A sum of squares for the ionic Hubbard model on the complete bipartite graph of 2 + 3 sites

The operator cᵢσ removes an electron of spin σ, with nᵢσ = c†ᵢσcᵢσ and nᵢ = nᵢ↑ + nᵢ↓. Summing over both spins, over all sites and over the bonds 1–3, 1–4, 1–5, 2–3, 2–4, 2–5, H = −Σ t(c†ᵢσcⱼσ + h.c.) + Σ U nᵢ↑nᵢ↓ + Σ ε nᵢ. There are N particles. Enclose the lowest eigenvalue E₀ for
  t = 1 on 1–4, 2–5 and 2 elsewhere; U = 4; ε = −1 on sites 1, 2 and 0 elsewhere; N = 4

Bounds are rounded outwards (lower ones down, upper ones up). Unless stated otherwise, percentages come from the rounded numbers as printed.

The aim is to write the energy as a constant plus squares A†A, whose means cannot be negative. H is unchanged by complex conjugation, ↑ ↔ ↓ and the site permutation (1 2)(4 5). Average the ground state over the group that these generate, and write ≃ between operators that then have equal means. Then H ≃ −4n₁↑ − 16c†₁↑c₃↑ − 8c†₁↑c₄↑ − 16c†₁↑c₅↑ + 8n₁↑n₁↓ + 4n₃↑n₃↓ + 8n₄↑n₄↓. Take
  A₁ = 3c₁↑ + 9c₂↑ − 6c₃↑ − 7c₄↑ − 2c₅↑ − n₁↓c₁↑ + 4n₂↓c₂↑
    A₁†A₁ = 9n₁↑ + 81n₂↑ + 36n₃↑ + 49n₄↑ + 4n₅↑ − 5n₁↑n₁↓ + 88n₂↑n₂↓ + (27c†₁↑c₂↑ − 18c†₁↑c₃↑ − 21c†₁↑c₄↑ − 6c†₁↑c₅↑ − 54c†₂↑c₃↑ − 63c†₂↑c₄↑ − 18c†₂↑c₅↑ + 42c†₃↑c₄↑ + 12c†₃↑c₅↑ + 14c†₄↑c₅↑ − 9n₁↓c†₁↑c₂↑ + 6n₁↓c†₁↑c₃↑ + 7n₁↓c†₁↑c₄↑ + 2n₁↓c†₁↑c₅↑ + 12n₂↓c†₁↑c₂↑ − 24n₂↓c†₂↑c₃↑ − 28n₂↓c†₂↑c₄↑ − 8n₂↓c†₂↑c₅↑ − 4n₁↓n₂↓c†₁↑c₂↑ + h.c.) ≃ 90n₁↑ + 36n₃↑ + 53n₄↑ + 54c†₁↑c₂↑ − 144c†₁↑c₃↑ − 78c†₁↑c₄↑ − 138c†₁↑c₅↑ + 108c†₃↑c₄↑ + 28c†₄↑c₅↑ + 83n₁↑n₁↓ + 6n₁↑c†₁↓c₂↓ − 36n₁↑c†₁↓c₃↓ − 2n₁↑c†₁↓c₄↓ − 52n₁↑c†₁↓c₅↓ − 8n₁↑n₂↑c†₁↓c₂↓
  A₂ = 2c†₁↑ + 10c†₂↑ + 6c†₃↑ + 7c†₄↑ + 2c†₅↑ + n₁↓c†₁↑ − 4n₂↓c†₂↑
    A₂†A₂ = 193 − 4n₁↑ + 5n₁↓ − 100n₂↑ − 64n₂↓ − 36n₃↑ − 49n₄↑ − 4n₅↑ − 5n₁↑n₁↓ + 64n₂↑n₂↓ − (20c†₁↑c₂↑ + 12c†₁↑c₃↑ + 14c†₁↑c₄↑ + 4c†₁↑c₅↑ + 60c†₂↑c₃↑ + 70c†₂↑c₄↑ + 20c†₂↑c₅↑ + 42c†₃↑c₄↑ + 12c†₃↑c₅↑ + 14c†₄↑c₅↑ + 10n₁↓c†₁↑c₂↑ + 6n₁↓c†₁↑c₃↑ + 7n₁↓c†₁↑c₄↑ + 2n₁↓c†₁↑c₅↑ − 8n₂↓c†₁↑c₂↑ − 24n₂↓c†₂↑c₃↑ − 28n₂↓c†₂↑c₄↑ − 8n₂↓c†₂↑c₅↑ − 4n₁↓n₂↓c†₁↑c₂↑ + h.c.) ≃ 193 − 163n₁↑ − 36n₃↑ − 53n₄↑ − 40c†₁↑c₂↑ − 144c†₁↑c₃↑ − 68c†₁↑c₄↑ − 148c†₁↑c₅↑ − 108c†₃↑c₄↑ − 28c†₄↑c₅↑ + 59n₁↑n₁↓ − 4n₁↑c†₁↓c₂↓ + 36n₁↑c†₁↓c₃↓ + 2n₁↑c†₁↓c₄↓ + 52n₁↑c†₁↓c₅↓ + 8n₁↑n₂↑c†₁↓c₂↓
Let W = A₁†A₁ + A₂†A₂, and compare it with the energy term by term:
operator | coefficient in W | in 18H
c†₁↑c₃↑ | −144 − 144 = −288 | −288
c†₁↑c₄↑ | −78 − 68 = −146 | −144
c†₁↑c₅↑ | −138 − 148 = −286 | −288
n₁↑n₁↓ | 83 + 59 = 142 | 144
n₃↑n₃↓ | 0 | 72
n₄↑n₄↓ | 0 | 144
n₁↑ | 90 − 163 = −73 | −72
c†₁↑c₂↑ | 54 − 40 = 14 | 0
n₁↑c†₁↓c₂↓ | 6 − 4 = 2 | 0
n₃↑ | 36 − 36 = 0 | 0
c†₃↑c₄↑ | 108 − 108 = 0 | 0
n₁↑c†₁↓c₃↓ | −36 + 36 = 0 | 0
n₄↑ | 53 − 53 = 0 | 0
c†₄↑c₅↑ | 28 − 28 = 0 | 0
n₁↑c†₁↓c₄↓ | −2 + 2 = 0 | 0
n₁↑c†₁↓c₅↓ | −52 + 52 = 0 | 0
n₁↑n₂↑c†₁↓c₂↓ | −8 + 8 = 0 | 0
1 | 193 | 0
So 18H ≃ W − 193 + n₁↑ − 14c†₁↑c₂↑ + 2c†₁↑c₄↑ − 2c†₁↑c₅↑ + 2n₁↑n₁↓ + 72n₃↑n₃↓ + 144n₄↑n₄↓ − 2n₁↑c†₁↓c₂↓. As ⟨W⟩ ≥ 0 and products of n's have means in [0, 1] and the other terms in [−½, ½], E₀ ≥ (−193 − 7 − 1 − 1 − 1)/18 = −203/18 ≥ −11.2778.

For an upper bound, take the product (unnormalized; a ket lists its sites' occupations 0, ↑, ↓ or 2, and its own creation operators stand in the order of those sites, ↑ before ↓):
  3|20⟩ + 4|↑↓⟩ − 4|↓↑⟩ + 2|02⟩ on sites 1 and 5, with ⟨c†₁↑c₅↑⟩ = ⟨c†₁↓c₅↓⟩ = 4/9, ⟨n₁↑n₁↓⟩ = 1/5, ⟨n₅↑n₅↓⟩ = 4/45, ⟨n₁↑⟩ = ⟨n₁↓⟩ = 5/9
  7|200⟩ + 7|↑↓0⟩ + 7|↑0↓⟩ − 7|↓↑0⟩ − 7|↓0↑⟩ + 3|020⟩ + 5|0↑↓⟩ − 5|0↓↑⟩ + 3|002⟩ on sites 2, 3 and 4, with ⟨c†₂↑c₃↑⟩ = ⟨c†₂↓c₃↓⟩ = ⟨c†₂↑c₄↑⟩ = ⟨c†₂↓c₄↓⟩ = 105/313, ⟨n₂↑n₂↓⟩ = 49/313, ⟨n₃↑n₃↓⟩ = ⟨n₄↑n₄↓⟩ = 9/313, ⟨n₂↑⟩ = ⟨n₂↓⟩ = 147/313
The blocks are created one after another. Between two of them, hopping has mean 0, and densities are independent. This gives −8·(4/9) − 16·(105/313) = −25136/2817 from the hopping, 4·(1/5) + 4·(49/313) + 8·(9/313) + 4·(4/45) = 28336/14085 from the interaction and −2·(5/9) − 2·(147/313) = −5776/2817 from the site terms. So ⟨H⟩ ≤ −8.9615.

Hence −11.2778 ≤ E₀ ≤ −8.9615, a gap of 26% of the energy that the trial state gains by hopping (8.923). Numerically (uncertified) E₀ ≈ −9.6450, so the lower bound has 70% of the slack. Of the unrounded lower bound's slack in the ground state, in shares rounded to add up, the squares in turn hold 16%, 14%, and the leftover terms 70%.